Spectral gap of wires joined as a triangular prism

The wires are AD, BC, BE, CF, DE, DF, EF of length 1; AB, AC of length 4. The Hamiltonian is −d²/dx², with ψ continuous and outgoing slopes that add up to zero at each vertex, so λ₁ = 0. Bound the gap λ₂. How far does it rise when two vertices are merged?

Bounds are rounded outwards (lower ones down, upper ones up). Percentages and ratios come from the printed bounds.

No single cut disconnects the graph, so rearrangement compares it with a ring of the same length 15: λ₂ ≥ 4π²/225 ≥ 0.175.

From above, take ψ linear on each wire, with A = 2, B = −1, C = −1, D = 0, E = −1, F = −1.

wire | ℓ | ∫ψ′² | ∫ψ | ∫ψ²
AB | 4 | 9/4 | 2 | 4
AC | 4 | 9/4 | 2 | 4
AD | 1 | 4 | 1 | 4/3
BC | 1 | 0 | −1 | 1
BE | 1 | 0 | −1 | 1
CF | 1 | 0 | −1 | 1
DE | 1 | 1 | −1/2 | 1/3
DF | 1 | 1 | −1/2 | 1/3
EF | 1 | 0 | −1 | 1
all | 15 | 21/2 | 0 | 14

Its mean is zero, so λ₂ ≤ (21/2)/14 = 3/4 ≤ 0.7500.

On all such functions, ∫ψ′² − 0.72∫ψ² has the diagonal (−0.66, 0.81, 0.81, 2.28, 2.28, 2.28) and the off-diagonals −1.12 for ℓ = 1 and −0.73 for ℓ = 4. Of its pivots −0.660, 1.62, 1.56, 1.83, 1.47, 0.364, one is negative, so these functions' gap exceeds 0.72. The rest of a general ψ vanishes at the vertices, adds its energy without a cross term, and costs at least π²/16. By Cauchy–Schwarz, 1/λ₂ ≤ 1/0.72 + 16/π², so λ₂ ≥ 0.3322. Dividing the wires into equal elements, the same two arguments give:

length | nodes | lower | upper | width/upper | time
1 | 12 | 0.503 | 0.531 | 5.3% | 1 ms
1/2 | 27 | 0.5076 | 0.5143 | 1.3% | 1 ms
1/4 | 57 | 0.5085 | 0.5102 | 0.33% | 3 ms
1/8 | 117 | 0.50875 | 0.50917 | 0.082% | 10 ms

On a wire of length ℓ, a solution of energy k² is fixed by its end values, which allows an exact count. The number of levels below k² is Σ⌊kℓ/π⌋ plus the number of negative Gaussian pivots of the vertex matrix with diagonal Σ cot kℓ and off-diagonals −1/sin kℓ.

Here every kℓ is below π, so only the pivots count.

k | pivots, A to F | count
0.71332 | −5.59, 1.15, 0.746, 2.88, 0.151, 0.0034 | 1
0.71333 | −5.59, 1.15, 0.745, 2.88, 0.147, −0.0086 | 2

The count alone gives 0.508825 ≤ λ₂ ≤ 0.508840, and its lower bound is 2.9 times the first one.

Merging is one constraint, so the new gap lies between λ₂ and λ₃. The same count gives λ₃ ≤ 0.5495, and is repeated for eight of the 15 pairs, starting where the trial ψ differs most.

merged | trial ψ at its vertices | new λ₂ ≥ | new λ₂ ≤ | change of midpoint
A with B | 2, −1 | 0.51128 | 0.51129 | +0.48%
A with E | 2, −1 | 0.50902 | 0.50903 | +0.04%
A with D | 2, 0 | 0.50882 | 0.50883 | unresolved
C with D | −1, 0 | 0.51915 | 0.51916 | +2.0%
D with F | 0, −1 | 0.51019 | 0.51020 | +0.27%
B with E | −1, −1 | 0.51586 | 0.51587 | +1.4%
C with E | −1, −1 | 0.52817 | 0.52818 | +3.8%
E with F | −1, −1 | 0.51972 | 0.51973 | +2.1%

Among these, the largest rise is 3.8%, for C with E.